Is there a gap in a qutrit chain with the moves 01 ↔ 20, 02 ↔ 10 and 11 ↔ 22?

Each site of an infinite chain has the states |0⟩, |1⟩, |2⟩, and H = Σhᵢ, where hᵢ acts on 2 consecutive sites as P₁ + P₂ + P₃ + 2P₄, with orthogonal projectors on
P₁: |01⟩ − |20⟩
P₂: 3|02⟩ − |10⟩
P₃: 2|11⟩ − |22⟩
P₄: |12⟩
Bound Δ, the infimum of the positive spectrum over all finite defects and domain walls between zero-energy states.

All bounds are rounded outwards (lower ones down, upper ones up). The percentage width comes from the printed bounds, as does the percentage after “at least”, which is rounded down.

The moves conserve the count N(1) + N(2). Up to period 3, the repeating pattern on which no term acts is 0.

Upper bounds. H maps a finite defect in such patterns only to other shapes and positions of it, and any positive level among these is at least Δ (z is the Bloch phase per step, tried at ±1). A search of hundreds of defects for low levels gave this example:
- …000 1 000… and …000 2 000… form a closed class, which travels in steps of 2. On it 10H = [[6,−5−3z⁻¹], [−5−3z,14]]. At z = 1 the lowest level is (5 − 2√5)/5 ≤ 0.105573.

On 3 sites, h₁+h₂ splits the strings on which it acts into connected classes:
001 020 100: [[5,−5,0], [−5,14,−3], [0,−3,1]]/10, characteristic polynomial x(20x² − 40x + 11), eigenvalues 0, (10 − 3√5)/10, (10 + 3√5)/10
002 010 200: [[9,−3,0], [−3,6,−5], [0,−5,5]]/10, characteristic polynomial x(20x² − 40x + 19), eigenvalues 0, (10 − √5)/10, (10 + √5)/10
011 022 102 110 201 220: [[13,−4,0,0,−5,0], [−4,11,−3,0,0,0], [0,−3,10,−3,0,0], [0,0,−3,9,0,−4], [−5,0,0,0,10,−5], [0,0,0,−4,−5,7]]/10, eigenvalues 0.0847, 0.634, 0.642, 1.36, …
012 202 210: [[25,−5,0], [−5,14,−3], [0,−3,1]]/10, characteristic polynomial 20x³ − 80x² + 71x − 2, eigenvalues 0.0291, 1.27, 2.70
021 101 120: [[9,−3,0], [−3,6,−5], [0,−5,25]]/10, characteristic polynomial 20x³ − 80x² + 79x − 18, eigenvalues 0.328, 1.05, 2.63
111 122 221: [[8,−2,−2], [−2,11,0], [−2,0,1]]/5, characteristic polynomial 25x³ − 100x² + 99x − 8, eigenvalues 0.0886, 1.50, 2.42
112 211 222: [[14,0,−2], [0,4,−2], [−2,−2,2]]/5, characteristic polynomial 25x³ − 100x² + 84x − 8, eigenvalues 0.109, 1.02, 2.87
121 (and 1 more with this spectrum): 2

A short certificate, checked exactly, is M = 0.07{h₁,h₂} + 0.5{h₂,h₃} + 0.43{h₃,h₄} + 0.5{h₁,h₃} + 0.5{h₂,h₄} + {h₁,h₄} + ΣᵢΣ_P aᵢ(P) g(P) Pᵢ ≥ 0, where h = Σg(P) P:
projector | g | a₁, a₂, a₃, a₄ | g − Σa
P₁ | 1 | 0.02, 0.15, 0.45, 0.29 | 0.09
P₂ | 1 | 0.05, 0.35, 0.41, 0.1 | 0.09
P₃ | 1 | 0.2, 0.3, 0.4, 0.01 | 0.09
P₄ | 2 | 0.2, 0.8, 0.8, 0.11 | 0.09
The anticommutators have total weight 1 at each distance up to 3, as in H², and farther terms commute and have products ≥ 0. So the translates of M add up to at most H² − 0.09H, and Δ ≥ 0.09.

Lower bounds. Let εₘ be the least nonzero level of m consecutive terms with open ends. Terms more than 1 apart commute, so their products are ≥ 0, and ‖h‖ ≤ 2. Squaring the block and adding its translates, as Knabe did, then gives Δ ≥ (mεₘ − 2)/(m − 1), which no length below makes positive. More flexibly, a semidefinite program makes Σᵢⱼhᵢhⱼ/(m − |i − j|) − γΣhᵢ/m + Y⊗1 − 1⊗Y ≥ 0 on the block, where Y acts on the excited states of m − 1 terms, within each class of strings that they connect. Over all translates Y cancels and only distant products are missing, so H² ≥ γH and Δ ≥ γ.
m | largest matrix | εₘ ≥ | in the class of | unknowns in Y | γ | seconds
2 | 6 | 0.0291 | 012 | 4 | fails (≈ −0.95) | 0.02
3 | 12 | 0.0326 | 0021 | 53 | 0.105572 | 0.05
4 | 30 | 0.0325 | 00012 | – | not run | 0.01
5 | 90 | 0.0324 | 000021 | – | not run | 0.03
6 | 210 | 0.0324 | 0000012 | – | not run | 0.1

What mattered at m = 3. Each version of that inequality is limited by a worst block state (uncertified), whose products at distance 0, 1, … add up to about the best γ, in units of its energy. With Y = 0 it has 44, 48, 8% of its energy on successive terms, whereas Y forces equal shares.
version | % of its energy in the leading parts of h | products by distance | γ
Y = 0 | P₁: 52, P₄: 30, P₂: 18 | 1.296, −1.932, 0.241 | none
no products beyond distance 1 | P₂: 61, P₁: 31, P₃: 8 | 1.0000, −0.9676 | 0.0323
full | P₁: 50, P₂: 50 | 1.000, −0.894, ≈0 | 0.105572

So 0.105572 ≤ Δ ≤ 0.105573, a width of under 0.001% of the upper bound. The level ε₆ ≤ 0.0325, with 42, 49, 9, <1, <1, ≈0% of its energy on successive terms, lies at least 69% below Δ: the ends put it inside the bulk gap.